One qubit and two modes with longitudinal and transverse coupling

With Pauli matrices X, Y, Z and untruncated oscillators a and b, in units of a's quantum,
H = 1.5Z + a†a + 1.5b†b + 0.4Z(a + a†) + 0.5X(b + b†).
Bound the ground energy E from below, by sums of squares and by constraints on the ground state's moments.

Bounds are rounded outwards (lower ones down, upper ones up). Gaps and percentages come from the printed numbers, unless stated otherwise.

H is real and commutes with Z(−1)^(b†b). A Ritz state with up to 6 quanta gives E ≤ −1.71093547, which is S ≈ 0.211 below the uncoupled level at −1.500. Dropping the squares A†A with A = 0.4Z + a and 1.5A†A with A = (1/3)X + b leaves −49/150 + 1.5Z, so E ≥ −1.8267, a gap of 0.55 S.

Any other squares A†A may be dropped too, if what remains acts on the qubit alone. Letting A combine a, a†, b, b† and qubit operators of the same symmetry gives −1.7180, closing 94% of that gap. Further terms in A, the best pair first, with the runners-up in brackets:
iYb and iYb†: −1.7132, 98% closed (in their place, the pair with iYa would reach about −1.7132 and that with Xb −1.7135).
Za and Za†: −1.71170, 99% closed (in their place, the pair with Xb would reach about −1.71206 and that with Zb −1.71248).
Xb and Xb†: −1.710963, 99.98% closed (in their place, the pair with Zb would reach about −1.711686 and that with Xa −1.711693).

Pruned and rounded, such a certificate is H = R + Σ Qᵢⱼvᵢ†vⱼ, with Q positive semidefinite and given by its lower triangle:
v = (1, Z, a, a†, Za, iYb, iYb†),
Q = [0.731; 0.75, 0.947; 0.006, 0.374, 0.931; 0.01, 0.016, 0, 0.002; 0.01, −0.016, 0, 0, 0.067; 0.151, 0.329, 0.001, 0.049, 0, 1.465; 0.151, 0.171, 0.049, 0.001, 0, 0, 0.035].
Expanding reproduces H's terms with oscillators, here up to adjoints:
Za: 0.01 + 0.374 + 0.016 = 0.4
Xb: 0.329 + 0.171 = 0.5
a†a: 0.931 + 0.002 + 0.067 = 1
b†b: 1.465 + 0.035 = 1.5
a: 0.006 + 0.01 − 0.016 = 0
iYb: 0.151 − 0.151 = 0
iYab: −0.049 + 0.049 = 0
iYb†a: −0.001 + 0.001 = 0
What remains is R = −1.715, so E ≥ −1.715. This short version closes 96% of the first gap.

Allowing every A that is linear in the oscillators is the same as minimizing ⟨H⟩ over moments of degree 2 with all ⟨A†A⟩ ≥ 0, and gives −1.710963. An eigenstate also has ⟨[H, O]⟩ = 0, which that optimum violates. For example, with shares from unrounded bounds:
[H, Xb] = −0.5 − 1.5Xb + 3iYb + 0.8i(Yab + Ya†b) has the mean 3.2e-4. Imposed alone, it closes under 1% of what is left.
A ground state has ⟨O†[H, O]⟩ ≥ 0 as well, since O cannot lower its energy. The cases that limit the fourth moments are
O = a²: ⟨0.8Za†²a + 2a†²a²⟩ ≤ 0.
O = ab: ⟨0.5Xa†b†a + 0.4Za†b†b + 2.5a†b†ab⟩ ≤ 0.
O = b²: ⟨Xb†²b + 3b†²b²⟩ ≤ 0.

In the table O runs over the products whose commutator fits the degree, and ⟨Oᵢ†[H, Oⱼ]⟩ is a positive matrix.
constraints | moments | lower bound | gap/S | time
degree 2: squares | 17 | −1.710963 | 1.3e-4 | 7 ms
and [H, O] | 17 | −1.710956 | 9.7e-5 | 8 ms
and O†[H, O] | 17 | −1.710956 | 9.7e-5 | 10 ms
degree 4: squares alone | 75 | −1.710963 | 1.3e-4 | 20 ms
and O†[H, O] for O = a², ab, b² | 75 | −1.71093577 | 1.4e-6 | 20 ms
and [H, O] | 75 | −1.71093568 | 1.0e-6 | 30 ms
and O†[H, O] | 75 | −1.71093548 | 4.7e-8 | 30 ms
Squares of degree 4 alone gain nothing, as their quartic terms cannot cancel. The solver's residuals are bounded with the ground state's ‖aᵏψ‖ ≤ 0.4ᵏ and ‖bᵏψ‖ ≤ (1/3)ᵏ, which follow from taking those powers for O. Maximizing ⟨H⟩ under the last row's constraints gives E ≤ −1.7109354 with no trial state.

With ⟨H⟩ held below the Ritz bound, the sixth row encloses these moments of the equal mixture of ground states:
moment | first row's optimum (uncertified) | proved
⟨Z⟩ | −0.979 | [−0.9791, −0.9790]
⟨Za⟩ | −0.386 | [−0.3863, −0.3862]
⟨Xb⟩ | −0.105 | [−0.1045, −0.1044]
⟨a²⟩ | 0.155 | [0.1544, 0.1545]
⟨a†a⟩ | 0.154 | [0.1535, 0.1536]
⟨b†b⟩ | 0.012 | [0.0116, 0.0117]